The curvature of the energy in N for hard-core bosons on a graph of five sites and eight bonds

The bonds ⟨ij⟩ are 1–2, 1–3, 2–3, 2–4, 2–5, 3–4, 3–5, 4–5. N bosons, at most one to a site, have H = Σ [V nᵢnⱼ − t(bᵢ†bⱼ + bⱼ†bᵢ)]. With E(N) the lowest eigenvalue, is G = E(N + 1) + E(N − 1) − 2E(N) positive?
  (a) N = 2; t = 3; V = −2
  (b) N = 2; t = 1; V = 2

Bounds are rounded outwards (lower ones down, upper ones up). Percentages come from the rounded numbers as printed.

(a) Take N = 1. No off-diagonal element is positive, so by Perron–Frobenius some ground state is nonnegative and has every symmetry. Up to the site permutations (2 3) and (4 5), the amplitudes (with their weights) are ψ₁ on 10000 (1), ψ₂ on 01000 (2), ψ₃ on 00010 (2). The weight w counts the configurations that share an amplitude. H is symmetric for the squared norm Σ wψ², and ⟨H⟩ = Σ wψ(Hψ)/Σ wψ². On the amplitudes, H acts as
  (Hψ)₁ = −6ψ₂
  (Hψ)₂ = −3ψ₁ − 3ψ₂ − 6ψ₃
  (Hψ)₃ = −6ψ₂ − 3ψ₃
For any positive ψ, the lowest level is a weighted average of the entry-by-entry ratios Hψ/ψ, as the overlap of ψ with that nonnegative ground state shows. So the least ratio is a lower bound (Barta), while ⟨H⟩ is an upper bound. ψ = (9, 15, 13) gives Hψ = (−90, −150, −129), with ratios of about −10, −10, −9.92. The least gives E(1) ≥ −10, and ⟨H⟩ = (−810 − 4500 − 3354)/(81 + 450 + 338) = −8664/869 ≤ −9.9700.

Take N = 2. The amplitudes (with their weights) are ψ₁ on 11000 (2), ψ₂ on 10010 (2), ψ₃ on 01100 (1), ψ₄ on 01010 (4), ψ₅ on 00011 (1). Now
  (Hψ)₁ = −5ψ₁ − 6ψ₂ − 3ψ₃
  (Hψ)₂ = −6ψ₁ − 3ψ₂ − 6ψ₄
  (Hψ)₃ = −6ψ₁ − 2ψ₃ − 12ψ₄
  (Hψ)₄ = −3ψ₂ − 3ψ₃ − 8ψ₄ − 3ψ₅
  (Hψ)₅ = −12ψ₄ − 2ψ₅
ψ = (25, 27, 40, 35, 30) gives Hψ = (−407, −441, −650, −571, −480), with ratios of about −16.28, −16.33, −16.25, −16.31, −16. The least gives E(2) ≥ −49/3 ≥ −16.3334, and ⟨H⟩ = (−20350 − 23814 − 26000 − 79940 − 14400)/(1250 + 1458 + 1600 + 4900 + 900) ≤ −16.2746.

Take N = 3. The amplitudes (with their weights) are ψ₁ on 11100 (1), ψ₂ on 11010 (4), ψ₃ on 10011 (1), ψ₄ on 01110 (2), ψ₅ on 01011 (2). Now
  (Hψ)₁ = −6ψ₁ − 12ψ₂
  (Hψ)₂ = −3ψ₁ − 10ψ₂ − 3ψ₃ − 3ψ₄
  (Hψ)₃ = −12ψ₂ − 2ψ₃ − 6ψ₅
  (Hψ)₄ = −6ψ₂ − 9ψ₄ − 6ψ₅
  (Hψ)₅ = −3ψ₃ − 6ψ₄ − 9ψ₅
ψ = (30, 33, 34, 38, 32) gives Hψ = (−576, −636, −656, −732, −618), with ratios of about −19.2, −19.27, −19.29, −19.26, −19.31. The least gives E(3) ≥ −309/16 = −19.3125, and ⟨H⟩ = (−17280 − 83952 − 22304 − 55632 − 39552)/(900 + 4356 + 1156 + 2888 + 2048) ≤ −19.2738.

Hence G ≥ −19.3125 − 10 − 2·(−16.2746) = 3.2367 and G ≤ −19.2738 − 9.97 − 2·(−16.3334) = 3.423, a range of 5.6% of the uncertified numerical value 3.306. So G > 0, and at any chemical potential μ strictly between −6.2746 and −3.0379, E − μN is lower at N = 2 than at 1 or 3.

(b) Take N = 1. Up to the site permutations (2 3) and (4 5), the amplitudes (with their weights) are ψ₁ on 10000 (1), ψ₂ on 01000 (2), ψ₃ on 00010 (2). Now
  (Hψ)₁ = −2ψ₂
  (Hψ)₂ = −ψ₁ − ψ₂ − 2ψ₃
  (Hψ)₃ = −2ψ₂ − ψ₃
ψ = (9, 15, 13) gives Hψ = (−30, −50, −43), with ratios of about −3.33, −3.33, −3.31. The least gives E(1) ≥ −10/3 ≥ −3.3334, and ⟨H⟩ = (−270 − 1500 − 1118)/(81 + 450 + 338) = −2888/869 ≤ −3.3233.

Take N = 2. The amplitudes (with their weights) are ψ₁ on 11000 (2), ψ₂ on 10010 (2), ψ₃ on 01100 (1), ψ₄ on 01010 (4), ψ₅ on 00011 (1). Now
  (Hψ)₁ = ψ₁ − 2ψ₂ − ψ₃
  (Hψ)₂ = −2ψ₁ − ψ₂ − 2ψ₄
  (Hψ)₃ = −2ψ₁ + 2ψ₃ − 4ψ₄
  (Hψ)₄ = −ψ₂ − ψ₃ − ψ₅
  (Hψ)₅ = −4ψ₄ + 2ψ₅
ψ = (19, 31, 21, 19, 14) gives Hψ = (−64, −107, −72, −66, −48), with ratios of about −3.37, −3.45, −3.43, −3.47, −3.43. The least gives E(2) ≥ −66/19 ≥ −3.4737, and ⟨H⟩ = (−2432 − 6634 − 1512 − 5016 − 672)/(722 + 1922 + 441 + 1444 + 196) = −5422/1575 ≤ −3.4425.

Take N = 3. The amplitudes (with their weights) are ψ₁ on 11100 (1), ψ₂ on 11010 (4), ψ₃ on 10011 (1), ψ₄ on 01110 (2), ψ₅ on 01011 (2). Now
  (Hψ)₁ = 6ψ₁ − 4ψ₂
  (Hψ)₂ = −ψ₁ + 2ψ₂ − ψ₃ − ψ₄
  (Hψ)₃ = −4ψ₂ + 2ψ₃ − 2ψ₅
  (Hψ)₄ = −2ψ₂ + 5ψ₄ − 2ψ₅
  (Hψ)₅ = −ψ₃ − 2ψ₄ + 5ψ₅
ψ = (14, 23, 40, 12, 11) gives Hψ = (−8, −20, −34, −8, −9), with ratios of about −0.57, −0.87, −0.85, −0.67, −0.82. The least gives E(3) ≥ −20/23 ≥ −0.8696, and ⟨H⟩ = (−112 − 1840 − 1360 − 192 − 198)/(196 + 2116 + 1600 + 288 + 242) = −1851/2221 ≤ −0.8334.

Hence G ≥ −0.8696 − 3.3334 − 2·(−3.4425) = 2.682 and G ≤ −0.8334 − 3.3233 − 2·(−3.4737) = 2.7907, a range of 4.0% of the numerical value 2.728. So G > 0, and at any chemical potential μ strictly between −0.1091 and 2.5729, E − μN is lower at N = 2 than at 1 or 3.